Is Seidl's plan optimal for four particles with a Gaussian repulsion?

On a continuous line, the unit cells from x = 0 to 13 have constant densities ρ = A 0.55, B 0.7, C 0.55, D 0.45, E 0.35, F 0.3, G 0.25, H 0.2, J 0.15, K 0.15, L 0.15, M 0.1, P 0.1. Pairs at distance d repel with w = exp(−d²/16). V is the least mean repulsion of any plan, a joint distribution of the 4 positions with density ρ.

Bounds on V are rounded outwards (lower ones down, upper ones up), and percentages come from the printed numbers. Numbers after “at least” are rounded down, and those after “within” up, as is the constant κ.

With ∫xρ = 17.3 and ∫x²ρ ≈ 118.7333, the mean d² of a pair is at most (2/3)(118.7333 − 299.29/4) ≈ 29.274, which would need a fixed centre of mass. As w is falling and convex in d², V ≥ 0.962.

The running totals of ρ are 0.55, 1.25, 1.8, 2.25, 2.6, 2.9, 3.15, 3.35, 3.5, 3.65, 3.8, 3.9, 4. Seidl's plan puts particles where they reach t, t + 1, t + 2 and t + 3, for t uniform in (0, 1), moving linearly through
t | positions | repulsion, at the unrounded positions
0 | 0, 1.64, 3.44, 6.4 | 3.037
0.15 | 0.27, 1.86, 3.78, 7 | 2.886
0.25 | 0.45, 2, 4, 7.5 | 2.757
0.35 | 0.64, 2.18, 4.29, 8 | 2.631
0.5 | 0.91, 2.45, 4.71, 9 | 2.395
0.55 | 1, 2.55, 4.86, 9.33 | 2.327
0.6 | 1.07, 2.64, 5, 9.67 | 2.256
0.65 | 1.14, 2.73, 5.17, 10 | 2.184
0.8 | 1.36, 3, 5.67, 11 | 1.990
0.9 | 1.5, 3.22, 6, 12 | 1.845
1 | 1.64, 3.44, 6.4, 13 | 1.708
Integrating over t gives V ≤ 2.39698. The plan would be optimal if w were convex in d, but w is concave below d ≈ 2.83. The tangent at d = 4.49 stays under w down to 0, and using it on that stretch makes w convex and gives V ≥ 2.17963. The two differ because neighbours come within 1.55.

A plan on cell centres becomes a continuous one, with the same distances, when all particles slide together across their cells. This one gives V ≤ 2.412:
probability | cells | d | repulsion, rounded
0.15 | ABEG | 1, 4, 6, 3, 5, 2 | 0.939 + 0.368 + 0.105 + 0.570 + 0.210 + 0.779 = 2.971
0.05 | ACDH | 2, 3, 7, 1, 5, 4 | 0.779 + 0.570 + 0.047 + 0.939 + 0.210 + 0.368 = 2.913
0.1 | ACEH | 2, 4, 7, 2, 5, 3 | 0.779 + 0.368 + 0.047 + 0.779 + 0.210 + 0.570 = 2.753
0.05 | ACEK | 2, 4, 9, 2, 7, 5 | 0.779 + 0.368 + 0.006 + 0.779 + 0.047 + 0.210 = 2.189
0.15 | ADDJ | 3, 3, 8, 0, 5, 5 | 0.570 + 0.570 + 0.018 + 1.000 + 0.210 + 0.210 = 2.578
0.05 | ADDK | 3, 3, 9, 0, 6, 6 | 0.570 + 0.570 + 0.006 + 1.000 + 0.105 + 0.105 = 2.356
0.05 | BBEH | 0, 3, 6, 3, 6, 3 | 1.000 + 0.570 + 0.105 + 0.570 + 0.105 + 0.570 = 2.920
0.05 | BBFK | 0, 4, 8, 4, 8, 4 | 1.000 + 0.368 + 0.018 + 0.368 + 0.018 + 0.368 = 2.140
0.15 | BCFL | 1, 4, 9, 3, 8, 5 | 0.939 + 0.368 + 0.006 + 0.570 + 0.018 + 0.210 = 2.111
0.1 | BCFM | 1, 4, 10, 3, 9, 6 | 0.939 + 0.368 + 0.002 + 0.570 + 0.006 + 0.105 = 1.990
0.1 | BCGP | 1, 5, 11, 4, 10, 6 | 0.939 + 0.210 + 0.001 + 0.368 + 0.002 + 0.105 = 1.625

For a lower bound, take any plan and round each coordinate up or down at random, independently and without bias, to a mesh of spacing h. That adds a variance of h²/6 on average, so if w″ ≤ κ the repulsion rises by at most κh²/6 for each pair, or κh² in all. Here w″ peaks at d² = 24, and κ = 0.0558 suffices. Whatever the plan, each cell's weight goes equally to its ends, giving node occupations m. So for any potential u on the nodes, the rounded plan costs at least the mesh bound, Σmu + min(repulsion − Σu), minimized over all their configurations. For h = 1, with an optimal u rounded:
x = 0, 1, 2, 3, 4, 5, 6, 7, 8, 9, 10, 11, 12, 13: m = 0.275, 0.625, 0.625, 0.5, 0.4, 0.325, 0.275, 0.225, 0.175, 0.15, 0.15, 0.125, 0.1, 0.05; u = 1.374, 1.795, 2.056, 2.142, 2.057, 1.834, 1.566, 1.161, 0.796, 0.521, 0.314, 0.176, 0.063, 0
Rounded down, Σmu is 6.2593 and the minimum is −3.8970, with particles at 0, 3, 3 and 7.

Finer meshes, with upper bounds from sliding plans across cells of side h (the best of which stands for V in gap/V), give
h | nodes | mesh bound | κh², rounded up | V ≥ | V ≤ | gap/V | time
1 | 14 | 2.362 | 0.056 | 2.306 | 2.412 | 4.4% | 0.03 s
1/2 | 27 | 2.3786 | 0.0140 | 2.3646 | 2.3893 | 1.0% | 0.06 s
1/4 | 53 | 2.3820 | 0.0035 | 2.3785 | 2.3850 | 0.27% | 0.4 s
1/8 | 105 | 2.38307 | 0.00088 | 2.38219 | 2.38378 | 0.067% | 4 s

In the finest mesh plan, particles can coincide, and the centre of mass has variance 0.59, against 0.87 in Seidl's. A particle's mean distance to its nearest neighbour, by its cell, is (uncertified)
cell | A | B | C | D | E | F | G | H | J | K | L | M | P
Seidl's plan | 1.57 | 1.63 | 1.57 | 1.82 | 2.18 | 2.58 | 3.00 | 3.48 | 4.00 | 4.57 | 5.08 | 5.67 | 6.30
mesh plan | 2.15 | 0.75 | 1.20 | 0.52 | 2.09 | 3.22 | 2.71 | 3.59 | 4.73 | 4.66 | 5.08 | 5.67 | 6.30

The best of these bounds are 2.38219 ≤ V ≤ 2.38378, so Seidl's plan is too high by at least 0.55%. Changing the range in w = exp(−d²/s), and taking the better of the mesh h = 1/8 and the bounds from Seidl's plan:
s | V ≥ | V ≤ | Seidl's plan | which is
1 | 0.08810 | 0.08811 | 0.08811 | optimal, as the tangent at d = 1.13 leaves w unchanged at all its distances
6.25 | 1.27130 | 1.27460 | 1.27828 | too high by at least 0.28%
42.25 | 3.6765 | 3.6774 | 3.7257 | too high by at least 1.3%
144 | 5.0117 | 5.0122 | 5.0613 | too high by at least 0.97%